Random springs in a harmonic anisotropic triangular lattice: the zero-point energy

Atoms of mass 1 on the infinite anisotropic triangular lattice (parallel chains, joined by zigzag bonds) have one displacement x each. A site has 2 chain bonds and 4 zigzag bonds. A bond costs ½K(x_i − x_j)², with K = 4 (chain) and 1 (zigzag). Independently, with probability 1/4, each zigzag bond has its stiffness multiplied by 4.
Bound the quantum ground-state energy per atom, e, with ħ = 1.

Bounds and ranges, including those in percent, are rounded outwards (lower ends down, upper ends up). Gaps and other percentages come from the printed bounds.

Let ξ = 1 or 4 be the factor on a zigzag bond's stiffness, so that ξ_k = ⟨ξᵏ⟩ = 7/4, 19/4, 67/4, 259/4. With D the force-constant matrix in mass-weighted coordinates, e = ½ tr √D per atom. This is 1.65722 to 1.65727 if every ξ = 1, and 2.37044 to 2.37049 if every ξ = 4. It is jointly concave in the ξ's and, as a trace norm, jointly convex in their square roots. By Jensen's inequality, the uniform crystal with ξ = 7/4 gives e ≤ 1.8669, and that with ξ = 25/16 = ⟨√ξ⟩² gives e ≥ 1.8173. Raising one ξ lowers D^(−1/2), and with it the slope of e in any other, so e is also concave in the probability. Two pure domains thus give e ≥ 3/4 × 1.65722 + 1/4 × 2.37044 ≥ 1.8355.

At most μ₀ = 1 mode per atom can have ω > 0. The moments μ_k = tr Dᵏ per atom are sums over closed walks on the springs. Staying on one has the weight K(1/m_i + 1/m_j), and stepping to another at the same atom ±K/m. Using one zigzag bond j times brings a factor ξ_j:
μ₁ = 8 + 4ξ₁ = 15
μ₂ = 96 + 64ξ₁ + 8ξ₂ + 12ξ₁² = 1131/4
μ₃ = 1280 + 1152ξ₁ + 192ξ₂ + 240ξ₁² + 16ξ₃ + 72ξ₁ξ₂ + 24ξ₁³ = 47505/8
μ₄ = 17920 + 20480ξ₁ + 4096ξ₂ + 5888ξ₁² + 512ξ₃ + 2048ξ₁ξ₂ + 256ξ₁³ + 32ξ₄ + 192ξ₁ξ₃ + 108ξ₂² + 312ξ₁²ξ₂ + 32ξ₁⁴ = 266391/2

Now 2e sums ω over the modes, and μ_k sums ω²ᵏ. By Hölder's inequality, e ≤ ½√(μ₀μ₁) ≤ 1.9365 and e ≥ ½√(μ₁³/μ₂) ≥ 1.7274. Polynomials that are nonnegative for ω ≥ 0 and have no odd power beyond ω, summed over the modes, do better:
(ω − 3)²(ω − 5)²(ω² + 16ω + 79) = ω⁶ − 83ω⁴ + 3811ω² − 15360ω + 17775 ≥ 0, so 30720e ≤ 17775μ₀ + 3811μ₁ − 83μ₂ + μ₃, or e ≤ 1.8689.
ω(ω − 3)²(ω − 5)²(79ω³ + 1264ω² + 7201ω + 15360) = 79ω⁸ − 5597ω⁶ + 145549ω⁴ − 2066175ω² + 3456000ω ≥ 0, so 6912000e ≥ 2066175μ₁ − 145549μ₂ + 5597μ₃ − 79μ₄, or e ≥ 1.8159.

Such polynomials with n double roots need the moments up to μ_2n, and the best roots are Gauss nodes. The moments are exact, from an expansion in the fluctuations of ξ with the listed number of terms.
n | μ_2n/μ_(2n−1) | terms | e ≥ | e ≤ | gap/upper bound | seconds from n − 1 to n
2 | 22.4 | 133 | 1.820 | 1.867 | 2.5% | 0.003
3 | 24.2 | 1043 | 1.8398 | 1.8576 | 0.96% | 0.007
4 | 25.4 | 7754 | 1.8461 | 1.8549 | 0.47% | 0.04
5 | 26.2 | 55644 | 1.8489 | 1.8538 | 0.26% | 0.4
6 | 26.8 | 391142 | 1.8502 | 1.8534 | 0.17% | 3
7 | 27.3 | 2711485 | 1.85105 | 1.85305 | 0.11% | 25
In all, 1.85105 ≤ e ≤ 1.85305.

The random mixture lies 0.8% to 1.0% above two pure domains. At other probabilities, with n = 6:
probability | μ₁ | μ₂ | e ≥ | e ≤ | excess over domains
0.1 | 13.2 | 219.48 | 1.73470 | 1.73771 | 0.3% to 0.6%
0.5 | 18 | 399 | 2.03349 | 2.03625 | 0.9% to 1.2%
0.75 | 21 | 528.75 | 2.20593 | 2.20839 | 0.6% to 0.8%
0.9 | 22.8 | 613.08 | 2.30474 | 2.30704 | 0.2% to 0.4%